The order of the low levels of Li₂He⁶⁺ (isosceles triangle with apex angle 90°, R = 1.5 bohr)

Two electrons move in the continuum around fixed nuclei: Li(1) and Li(2) are each a distance R from He, at an angle of 90°, where R = 1.5. In atomic units Ĥ = h₁ + h₂ + 1/r₁₂, with h = −∇²/2 − 3/r_Li(1) − 2/r_He − 3/r_Li(2). Energies omit the nuclear repulsion, 2·6/1.5 + 9/2.121 ≈ 12.243. The point group is C2v, with Li(1) at (0, 1.06, −0.27), He at (0, 0, 0.80) and Li(2) at (0, −1.06, −0.27). Levels are numbered 1¹A₁, 2¹A₁, … in each sector. How much of their order can be proved?

Bounds are rounded outwards (lower ones down, upper ones up). Gaps come from the printed numbers.

The states of h below −1.59 are counted by the eigenvalues above 1 of its Birman–Schwinger kernel. Expanding that in 1950 Sturmians, with a bound on the rest, shows that eigenvalue number 28 is at most 0.981, so there are only 27: 11×a₁ + 7×b₂ + 6×b₁ + 3×a₂. Gaussian orbitals |i⟩ approximate those, and 5×a₁ + 4×b₂ + 3×b₁ + a₂ more allow for correlation. Bounds on their residuals prove h ≥ Σ eᵢ|i⟩⟨i| − 1.59(1 − P), where P projects on all 40. These are the main ones used below, with their radius about the centre of charge, their mean inverse distance from each kind of centre (which shows where they sit) and their e:

orbital | √⟨r²⟩ | ⟨1/r_Li(1)⟩ | ⟨1/r_He⟩ | e
1a₁ | 1.12 | 1.60 | 0.83 | −7.470
1b₂ | 1.20 | 1.78 | 0.69 | −7.219
2a₁ | 1.07 | 0.88 | 2.06 | −5.715
3a₁ | 1.32 | 0.86 | 0.73 | −3.966
1b₁ | 1.4 | 0.70 | 0.77 | −3.959
2b₂ | 1.6 | 0.74 | 0.84 | −3.452
4a₁ | 2.0 | 0.62 | 0.60 | −3.224

Without repulsion a configuration has its bare energy, the sum of its e. A state with an electron outside P is only known to lie above −7.470 − 1.59 = −9.060, a ceiling on every bound from these orbitals. Bazley's projection restores part of the repulsion: by Cauchy–Schwarz, 1/r₁₂ is at least the operator that is (Q r₁₂ Q)⁻¹ on a set Q of configurations and 0 elsewhere, so that replacement lowers every level. Here Q holds all 1600 products, and the true Ĥ in the same space gives upper bounds (35 s). Each gap is relative to the level's distance below the one-electron ion at −7.457.

level | leading configuration (uncertified) | its bare energy | lower | upper | gap
1¹A₁ | (1a₁)² 72% | −7.470 − 7.470 = −14.940 | −14.237 | −14.203 | 0.50%
1³B₂ | 1a₁ 1b₂ over 99% | −7.470 − 7.219 = −14.689 | −14.176 | −14.145 | 0.46%
1¹B₂ | 1a₁ 1b₂ 88% | −7.470 − 7.219 = −14.689 | −13.241 | −13.112 | 2.3%
2¹A₁ | (1b₂)² 60% | −7.219 − 7.219 = −14.438 | −13.175 | −13.053 | 2.2%
1³A₁ | 1a₁ 2a₁ over 99% | −7.470 − 5.715 = −13.185 | −12.507 | −12.475 | 0.64%
2³B₂ | 1b₂ 2a₁ over 99% | −7.219 − 5.715 = −12.934 | −12.277 | −12.243 | 0.71%
3¹A₁ | 1a₁ 2a₁ 83% | −7.470 − 5.715 = −13.185 | −12.244 | −12.135 | 2.3%
2¹B₂ | 1b₂ 2a₁ 87% | −7.219 − 5.715 = −12.934 | −12.078 | −11.979 | 2.2%
1³B₁ | 1a₁ 1b₁ 97% | −7.470 − 3.959 = −11.429 | −10.806 | −10.784 | 0.66%
2³A₁ | 1a₁ 3a₁ 97% | −7.470 − 3.966 = −11.436 | −10.756 | −10.726 | 0.92%
1¹B₁ | 1a₁ 1b₁ 95% | −7.470 − 3.959 = −11.429 | −10.746 | −10.715 | 0.95%
4¹A₁ | 1a₁ 3a₁ 93% | −7.470 − 3.966 = −11.436 | −10.647 | −10.585 | 2.0%
1³A₂ | 1b₂ 1b₁ 94% | −7.219 − 3.959 = −11.178 | −10.565 | −10.542 | 0.75%
1¹A₂ | 1b₂ 1b₁ 89% | −7.219 − 3.959 = −11.178 | −10.562 | −10.538 | 0.78%
3³B₂ | 1b₂ 3a₁ 89% | −7.219 − 3.966 = −11.185 | −10.514 | −10.483 | 1.0%
3¹B₂ | 1b₂ 3a₁ 81% | −7.219 − 3.966 = −11.185 | −10.448 | −10.390 | 2.0%
5¹A₁ | (2a₁)² 89% | −5.715 − 5.715 = −11.430 | −10.326 | −10.224 | 3.7%
4³B₂ | 1a₁ 2b₂ 87% | −7.470 − 3.452 = −10.922 | −10.302 | −10.274 | 0.99%
4¹B₂ | 1a₁ 2b₂ 81% | −7.470 − 3.452 = −10.922 | −10.246 | −10.202 | 1.6%
3³A₁ | 1a₁ 4a₁ 93% | −7.470 − 3.224 = −10.694 | −10.186 | −10.165 | 0.78%

The same calculation puts every other level at −10.153 or above, so exactly 11·1 + 9·3 = 38 states lie lower, counting each level's spin and spatial degeneracy. The proved order is 1¹A₁ < 1³B₂ < {1¹B₂, 2¹A₁} < 1³A₁ < {2³B₂, 3¹A₁} < 2¹B₂ < 1³B₁ < {2³A₁, 1¹B₁} < 4¹A₁ < {1³A₂, 1¹A₂} < 3³B₂ < 3¹B₂ < {5¹A₁, 4³B₂, 4¹B₂} < 3³A₁, with chains of overlapping enclosures in braces. Within braces, 4³B₂ lies below 4¹B₂. Repulsion puts 1¹A₂ below 5¹A₁, although 1b₂ 1b₁ starts 0.252 above (2a₁)².

Separate Temple–Lehmann bounds with correlated Gaussians narrow 1¹A₁ to [−14.204419, −14.2043695], 1³B₂ to [−14.1456931, −14.1456763], 1¹B₂ to [−13.1206150, −13.1205156], 2¹A₁ to [−13.06132, −13.06120] and 3¹A₁ to [−12.14359, −12.14333]. That sharpens the order to 1¹A₁ < 1³B₂ < 1¹B₂ < 2¹A₁ < 1³A₁ < 2³B₂ < 3¹A₁ < 2¹B₂ < 1³B₁ < {2³A₁, 1¹B₁} < 4¹A₁ < {1³A₂, 1¹A₂} < 3³B₂ < 3¹B₂ < {5¹A₁, 4³B₂, 4¹B₂} < 3³A₁. Within braces, 4³B₂ lies below 4¹B₂.

Where one configuration makes up at least half of both a triplet and a singlet of the same symmetry, the best of these enclosures test Hund's rule. The means are those of the pure configuration in each spin:

configuration | levels | ⟨r₁₂⟩ | ⟨1/r₁₂⟩ | singlet − triplet | lower level
1a₁ 1b₂ | 1³B₂, 1¹B₂ | 2.05, 0.786 | 0.522, 1.77 | [1.0250613, 1.0251775] | triplet
1a₁ 2a₁ | 1³A₁, 3¹A₁ | 1.59, 1.41 | 0.700, 0.985 | [0.33141, 0.36367] | triplet
1b₂ 2a₁ | 2³B₂, 2¹B₂ | 1.67, 1.50 | 0.675, 0.885 | [0.165, 0.298] | triplet
1a₁ 1b₁ | 1³B₁, 1¹B₁ | 1.75, 1.62 | 0.667, 0.775 | [0.038, 0.091] | triplet
1a₁ 3a₁ | 2³A₁, 4¹A₁ | 1.61, 1.52 | 0.729, 0.904 | [0.079, 0.171] | triplet
1b₂ 1b₁ | 1³A₂, 1¹A₂ | 1.74, 1.72 | 0.669, 0.725 | [−0.020, 0.027] | undecided
1b₂ 3a₁ | 3³B₂, 3¹B₂ | 1.66, 1.54 | 0.733, 0.866 | [0.035, 0.124] | triplet
1a₁ 2b₂ | 4³B₂, 4¹B₂ | 1.84, 1.80 | 0.656, 0.765 | [0.028, 0.100] | triplet